Lattice gas on the square bilayer, with V₁, V₁′, V₂ and W

The infinite square bilayer consists of the integer points (x, y, z) with z = 0 or 1, with metric R² = x² + y² + z². Each site has an occupation n = 0 or 1, and H = Σ V nᵢnⱼ + Σ W nᵢnⱼnₖ, counting each pair once, with couplings labelled by symmetry class. W acts on every image of the right triangle (0,0,0), (1,0,0), (0,0,1) (4 per site).

class | R² | example | pairs per site
1 | 1 | (0,0,0) to (1,0,0), Δz = 0 | 2
1′ | 1 | (0,0,0) to (0,0,1), Δz = ±1 | 1/2
2 | 2 | (0,0,0) to (1,0,1), Δz = ±1 | 2

Bound the least energy per site E₀ at each density θ from 0 to 1, for (V₁, V₁′, V₂, W) = (12, −5, 8, −2), (6, 4, −1, −1), (3, 1, 2, 1), (6, 1, 6, −3) and (10, 5, −3, 3).

With spatial averages θ = ⟨n⟩, P = ⟨nᵢnⱼ⟩ and T = ⟨nᵢnⱼnₖ⟩, the energy per site is E = 2V₁P₁ + (1/2)V₁′P₁′ + 2V₂P₂ + 4WT. An inequality that holds in every state of a small cluster can be averaged over all the cluster's symmetry images. That makes it a linear constraint on these moments in any configuration, periodic or not. Below, a, b, c, … are the values on a cluster's sites, in order, and brackets give the classes of their pairs. Coexisting domains of two structures attain the chord between their points (θ, E). Kanamori's method proves a chord to be E₀ by writing E minus the chord as a sum of nonnegative terms.

For (12, −5, 8, −2), E = 24P₁ − (5/2)P₁′ + 16P₂ − 8T. A search of periodic cells suggests these structures, with moments (θ, P₁, P₁′, P₂, T):
I: the empty lattice; (0, 0, 0, 0, 0); E = 0
II: particles only where x + y ≡ 0 mod 2 (4-site cell); (1/2, 0, 1/2, 0, 0); E = −5/4
III: the full lattice; (1, 1, 1, 1, 1); E = 59/2

On the pair a (0,0,0), b (0,0,1) [in class 1′], L₁ = ⟨b(1−a)⟩ = θ − P₁′ ≥ 0.
On the right triangle a (0,0,0), b (1,0,0), c (0,0,1) [ab in class 1; abc in T], L₂ = ⟨ab(1−c)⟩ = P₁ − T ≥ 0.
Chord I–II is exact, as E + (5/2)θ = (5/2)L₁ + 8L₂ + 16P₁ + 16P₂ ≥ 0.
On (0,0,0), (1,0,1) [in class 2], L₃ = ⟨(1−a)(1−b)⟩ = 1 − 2θ + P₂ ≥ 0.
On (0,0,0), (1,0,0) [in class 1], L₄ = ⟨(1−a)(1−b)⟩ = 1 − 2θ + P₁ ≥ 0.
Chord II–III is exact, as E − ((123/2)θ − 32) = (5/2)L₁ + 8L₂ + 16L₃ + 16L₄ ≥ 0.

So at chemical potential μ the ground state has θ = 1/2 for −5/2 < μ < 123/2. A linear program at fixed θ also bounds E₀, starting from the range that the one-site moment leaves each term alone (Fréchet's inequalities). The table gives its bound at the θ of II as larger clusters are admitted, and the gap there, relative to the 77/8 by which II beats a random arrangement with the same θ, which has E = 67/8.

θ | 1/2 | gap
each term alone (Fréchet) | −21/4 | 42%
plus L on ≤ 3 sites | −5/4 | 0

For (6, 4, −1, −1), E = 12P₁ + 2P₁′ − 2P₂ − 4T. The candidates are:
I: θ = 0, E = 0
IV: particles only where x + y + z ≡ 0 mod 2 (4-site cell); (1/2, 0, 0, 1/2, 0); E = −1
III: θ = 1, E = 8

On the sites of L₃, L₅ = ⟨b(1−a)⟩ = θ − P₂ ≥ 0.
Chord I–IV is exact, as E + 2θ = 4L₂ + 2L₅ + 8P₁ + 2P₁′ ≥ 0.
On the sites of L₁, L₆ = ⟨(1−a)(1−b)⟩ = 1 − 2θ + P₁′ ≥ 0.
Chord IV–III is exact, as E − (18θ − 10) = 4L₂ + 8L₄ + 2L₅ + 2L₆ ≥ 0.
So θ = 1/2 for −2 < μ < 18. At θ = 1/2 the linear program's bound, with Fréchet's inequalities always kept, drops from −1 to −3 without L₂. No other single L matters there.

For (3, 1, 2, 1), E = 6P₁ + (1/2)P₁′ + 4P₂ + 4T. The candidates are:
I: θ = 0, E = 0
V: particles only at (0,0,1), with periods (1,1,0), (1,−1,0) (4-site cell); (1/4, 0, 0, 0, 0); E = 0
II: θ = 1/2, E = 1/4
VI: vacancies only at (0,0,1), with periods (1,1,0), (1,−1,0) (4-site cell); (3/4, 1/2, 1/2, 1/2, 1/4); E = 25/4
III: θ = 1, E = 29/2

Chord I–V is exact, as E = 6P₁ + (1/2)P₁′ + 4P₂ + 4T ≥ 0.
On the square a (0,0,0), b (1,0,0), c (0,0,1), d (1,0,1) [ab, cd in class 1; ac, bd in 1′; ad, bc in 2], the integer N = a+b+c+d has ⟨N⟩ = 4θ and ⟨N²⟩ = 4θ + 4P₁ + 4P₁′ + 4P₂, so (N−1)(N−2) ≥ 0 gives L₇ = 1 − 4θ + 2P₁ + 2P₁′ + 2P₂ ≥ 0.
Chord V–II is exact, as E − (θ − 1/4) = (1/4)L₇ + (11/2)P₁ + (7/2)P₂ + 4T ≥ 0.
On (0,0,0), (1,0,0), (0,0,1) [ac in 1′; bc in 2; abc in T], L₈ = ⟨c(1−a)(1−b)⟩ = θ − P₁′ − P₂ + T ≥ 0.
On the sites of L₇, N = a+b+c+d has ⟨N⟩ = 4θ and ⟨N²⟩ = 4θ + 4P₁ + 4P₁′ + 4P₂, so (N−2)(N−3) ≥ 0 gives L₉ = 3 − 8θ + 2P₁ + 2P₁′ + 2P₂ ≥ 0.
Chord II–VI is exact, as E − (24θ − 47/4) = (7/2)L₃ + (3/2)L₄ + 4L₈ + (9/4)L₉ ≥ 0.
Chord VI–III is exact, as E − (33θ − 37/2) = 8L₃ + 6L₄ + (9/2)L₆ + 4L₈ ≥ 0.
So θ = 1/4 for 0 < μ < 1, θ = 1/2 for 1 < μ < 24 and θ = 3/4 for 24 < μ < 33.

For (6, 1, 6, −3), E = 12P₁ + (1/2)P₁′ + 12P₂ − 12T. The candidates are:
I: θ = 0, E = 0
V: θ = 1/4, E = 0
II: θ = 1/2, E = 1/4
III: θ = 1, E = 25/2

Chord I–V is exact, as E = 12L₂ + (1/2)P₁′ + 12P₂ ≥ 0.
On (0,0,0), (1,0,0), (0,0,1) [bc in class 2; abc in T], L₁₀ = ⟨bc(1−a)⟩ = P₂ − T ≥ 0.
Chord V–II is exact, as E − (θ − 1/4) = (23/2)L₂ + (1/4)L₇ + (1/2)L₁₀ + 11P₂ ≥ 0.
On (0,0,0), (1,0,0), (0,0,1) [ab in 1; ac in 1′; bc in 2; abc in T], L₁₁ = ⟨(1−a)(1−b)(1−c)⟩ = 1 − 3θ + P₁ + P₁′ + P₂ − T ≥ 0.
Chord II–III is exact, as E − ((49/2)θ − 12) = (23/2)L₂ + (23/2)L₃ + (1/2)L₁₁ ≥ 0.
So θ = 1/4 for 0 < μ < 1 and θ = 1/2 for 1 < μ < 49/2.

For (10, 5, −3, 3), E = 20P₁ + (5/2)P₁′ − 6P₂ + 12T. The candidates are:
I: θ = 0, E = 0
IV: θ = 1/2, E = −3
VI: θ = 3/4, E = 45/4
III: θ = 1, E = 57/2

Chord I–IV is exact, as E + 6θ = 6L₅ + 20P₁ + (5/2)P₁′ + 12T ≥ 0.
Chord IV–VI is exact, as E − (57θ − 63/2) = 14L₄ + (17/2)L₆ + 12L₈ + 3L₉ ≥ 0.
Chord VI–III is exact, as E − (69θ − 81/2) = 6L₃ + 20L₄ + (29/2)L₆ + 12L₈ ≥ 0.
So θ = 1/2 for −6 < μ < 57 and θ = 3/4 for 57 < μ < 69.

The searches whose results were kept took 0.7 s.